Moment hierarchy for the spin-1/2 Heisenberg model on the doubly decorated triangular lattice, J = (1, 1)

Spins 1/2 sit on the infinite triangular lattice with two extra sites in a row on every bond. Its 2D cell has seven sites (A, B1 to B6), and B2(−1,0) is B2 shifted by (−1,0) cells. Each cell's nine bonds form two symmetry classes:
class 1, J₁ = 1: A–B1, A–B2, A–B3, A–B4, A–B5, A–B6 (making six-arm stars)
class 2, J₂ = 1: B1–B2(−1,0), B3–B5(0,1), B4–B6(−1,1) (making dimers)
H = Σ J Sᵢ·Sⱼ counts each bond once, with ħ = 1. Bound the ground-state energy per site, e.

Bounds and proved ranges are rounded outwards (lower ends down, upper ends up). Gaps and percentages come from the printed numbers.

Let c₁, c₂ be the means of ⟨S·S⟩ over each class. Then e = (6/7)c₁ + (3/7)c₂. Squares give a first bound. Their four-spin terms cancel by S×S = iS, and an unbonded pair is given its extreme S·S.
Let S be A's spin, and L₁ the sum over B1, B2, B3, B4, B5, B6. For U = −4S − 0.5 L₁ + iS×L₁ and V = 2 + S·L₁,
  0 ≤ U†·U + V² = 16 + 14S·L₁ + L₁².
On average S·L₁ = 6c₁ and L₁² ≤ 12, so 84c₁ ≥ −28.
Let S be B1's spin, and L₁ the spin of A and L₂ the spin of B2(−1,0). For U = −1.7 S − 0.3 L₁ − 0.5 L₂ + iS×(0.6 L₁ + L₂) and V = 0.9 + S·(0.6 L₁ + L₂),
  0 ≤ U†·U + V² = 2.9775 + 3.42 S·L₁ + 4.9 S·L₂ + 0.36 L₁² + 1.2 L₁·L₂ + L₂².
On average S·L₁ = c₁, S·L₂ = c₂, L₁² = 0.75, L₁·L₂ ≤ 0.25 and L₂² = 0.75, so 3.42 c₁ + 4.9 c₂ ≥ −4.2975.
Multiplying by 0.006643 and 0.08746 and adding gives e ≥ −0.56187 + R, with the remainder R = 0.00002 c₁ + 0.00002 c₂ (rounded away from zero). Since c₁ ≥ −3/4 and c₂ ≥ −3/4, R ≥ −0.00003. So e ≥ −0.5619.

Any state bounds e from above. These repeat a unit along the given cell vectors, perhaps with commuting or disjoint gates on top, so that interval arithmetic can evaluate them on the infinite lattice.
optimized unit | repeated by | e ≤
21 unentangled spins | (1,1) (1,−2) | −0.3020
21 spins with 27 commuting gates exp(−iθSᶻSᶻ), one a bond, in local axes | (1,1) (1,−2) | −0.4412
one 14-site cluster | (1,0) (1,−2) | −0.4312
one 13-site and one 8-site cluster joined by three 4-site and two 2-site gates | (1,1) (1,−2) | −0.4589

The matrix ⟨P†Q⟩ over any list of operators is positive semidefinite in every state. A ground state averaged over symmetries keeps its energy, so entries can be equated under translations and 12 point operations, and many vanish or coincide by spin symmetries and time reversal. Optimizing over the remaining entries, or moments, is a semidefinite program, whose dual certificate is verified in interval arithmetic. Lists are centred on A and B1, with 1 included, and reach is the sum of an operator's sites' distances from the centre, in bonds. For example, with A, B1, B2 as sites 0 to 2, the matrix's real part, summed over components, includes
P \ Q | S₀ | S₁ | S₂ | iS₀×S₁ | iS₀×S₂
S₀ | 3/4 | c₁ | c₁ | −c₁ | −c₁
S₁ | c₁ | 3/4 | ⟨S₁·S₂⟩ | c₁ | 0
S₂ | c₁ | ⟨S₁·S₂⟩ | 3/4 | 0 | c₁
iS₀×S₁ | −c₁ | c₁ | 0 | 3/8 − (1/2)c₁ | (1/2)⟨S₁·S₂⟩
iS₀×S₂ | −c₁ | 0 | c₁ | (1/2)⟨S₁·S₂⟩ | 3/8 − (1/2)c₁

rung | operators added (how many at each centre) | moments | e ≥ | relative gap to −0.4589 | uncertified c₁, c₂ | seconds
1 | Sᵢ to reach 1 (7+3) | 6 | −0.9643 | 110% | −0.75, −0.75 | <0.1
2 | Sᵢ to reach 6 (79+83) | 130 | −0.9062 | 97% | −0.70, −0.70 | <0.1
3 | Sᵢ·Sⱼ on bonds to reach 5 (18+18) | 164 | −0.6582 | 43% | −0.45, −0.63 | 0.1
4 | Sᵢ×Sⱼ on bonds to reach 8 (54+30) | 312 | −0.5097 | 11% | −0.29, −0.62 | 0.4
5 | rank-2 SᵢSⱼ on bonds to reach 5 (18+18) | 312 | −0.5097 | 11% | −0.29, −0.62 | 0.4
6 | products of spins two steps apart to reach 4 (81+81) | 886 | −0.5017 | 9.3% | −0.28, −0.62 | 1
7 | three-spin products to reach 3 (84+28) | 1364 | −0.4903 | 6.8% | −0.28, −0.59 | 2
8 | Sᵢ to reach 8 (163+145); Sᵢ·Sⱼ on bonds to reach 8 (54+30); Sᵢ×Sⱼ on bonds to reach 14 (156+116); rank-2 SᵢSⱼ on bonds to reach 8 (54+30); products of spins two steps apart to reach 7 (207+153); three-spin products to reach 6 (108+108) | 4477 | −0.4886 | 6.5% | −0.27, −0.59 | 37
Rank 2 is the symmetric traceless part of the tensor product, and pairs two steps apart get all three products. Three-spin products live on connected triples, as Sᵢ(Sⱼ·Sₖ) and Sᵢ·(Sⱼ×Sₖ). The levels of a two-arm star require c₁ + c₂ ≥ −1, but rungs 1, 2 and 3 have −1.50, −1.40 and −1.08. Rung 4 has −0.91.

Starting from rung 7's −0.4903, each group of operators is either dropped or extended by one shell, and the extensions' gains were used to choose rung 8:
operators | e ≥ if dropped | next reach (how many) | moments | e ≥ if extended
Sᵢ | −0.5011 | 7 (133+101) | 1641 | −0.4903
Sᵢ·Sⱼ on bonds | −0.4904 | 7 (48+28) | 1445 | −0.4903
Sᵢ×Sⱼ on bonds | −0.5015 | 9 (72+56) | 1552 | −0.4897
rank-2 SᵢSⱼ on bonds | −0.4903 | 7 (48+28) | 1445 | −0.4903
products of spins two steps apart | −0.4926 | 6 (171+141) | 1895 | −0.4900
three-spin products | −0.5017 | 5 (84+68) | 1554 | −0.4901
Dropping three-spin products costs most, 0.0114 or 36% of that rung's gap. Of the extensions that were run, that of Sᵢ×Sⱼ on bonds gains most, 0.0006 or 1.9% of that rung's gap. Adding Sᵢ·Sⱼ on bonds gained 0.248 at first, but only 0.0001 of that is lost by dropping them now.

Rung 8 raises the −0.5619 worked out above to −0.4886, with a separate certificate that isn't printed. So −0.4886 ≤ e ≤ −0.4589, which is 0.1569 to 0.1866 below the unentangled state's −0.3020. Diagonalizing 14 sites with periods (1,0) (1,−2) gives an uncertified −0.4624. Minimizing and maximizing a mean under rung 7 and e ≤ −0.4589 bounds it too.
symmetry-averaged mean | rung 8, uncertified | best trial state | proved range
c₁ | −0.273 | −0.243 | −0.314 to −0.191
c₂ | −0.593 | −0.586 | −0.688 to −0.443
S·S on A–B1(1,0) (2 steps) | 0.159 | not run | 0.077 to 0.207
S·S on A–A(1,0) (3 steps) | −0.086 | not run | −0.227 to 0.157
S·S on A–B1(0,1) (4 steps) | 0.022 | not run | −0.081 to 0.105
S·S on A–B1(0,−1) (4 steps) | 0.091 | not run | −0.141 to 0.228

At other values of J₂, rung 7 and a state with commuting gates, its repeating unit and angles chosen afresh for each row, give these bounds, beside the rung's uncertified means:
J₂ | e ≥ | e ≤ | relative gap | c₁ | c₂ | S·S on A–B1(1,0)
0.25 | −0.3166 | −0.3039 | 4.2% | −0.32 | −0.41 | 0.17
0.5 | −0.3683 | −0.3383 | 8.9% | −0.30 | −0.53 | 0.17
0.75 | −0.4278 | −0.3852 | 11% | −0.28 | −0.57 | 0.17
1.25 | −0.5548 | −0.5034 | 10% | −0.27 | −0.61 | 0.16
1.5 | −0.6210 | −0.5700 | 8.9% | −0.25 | −0.63 | 0.16
2 | −0.7585 | −0.7113 | 6.6% | −0.23 | −0.66 | 0.15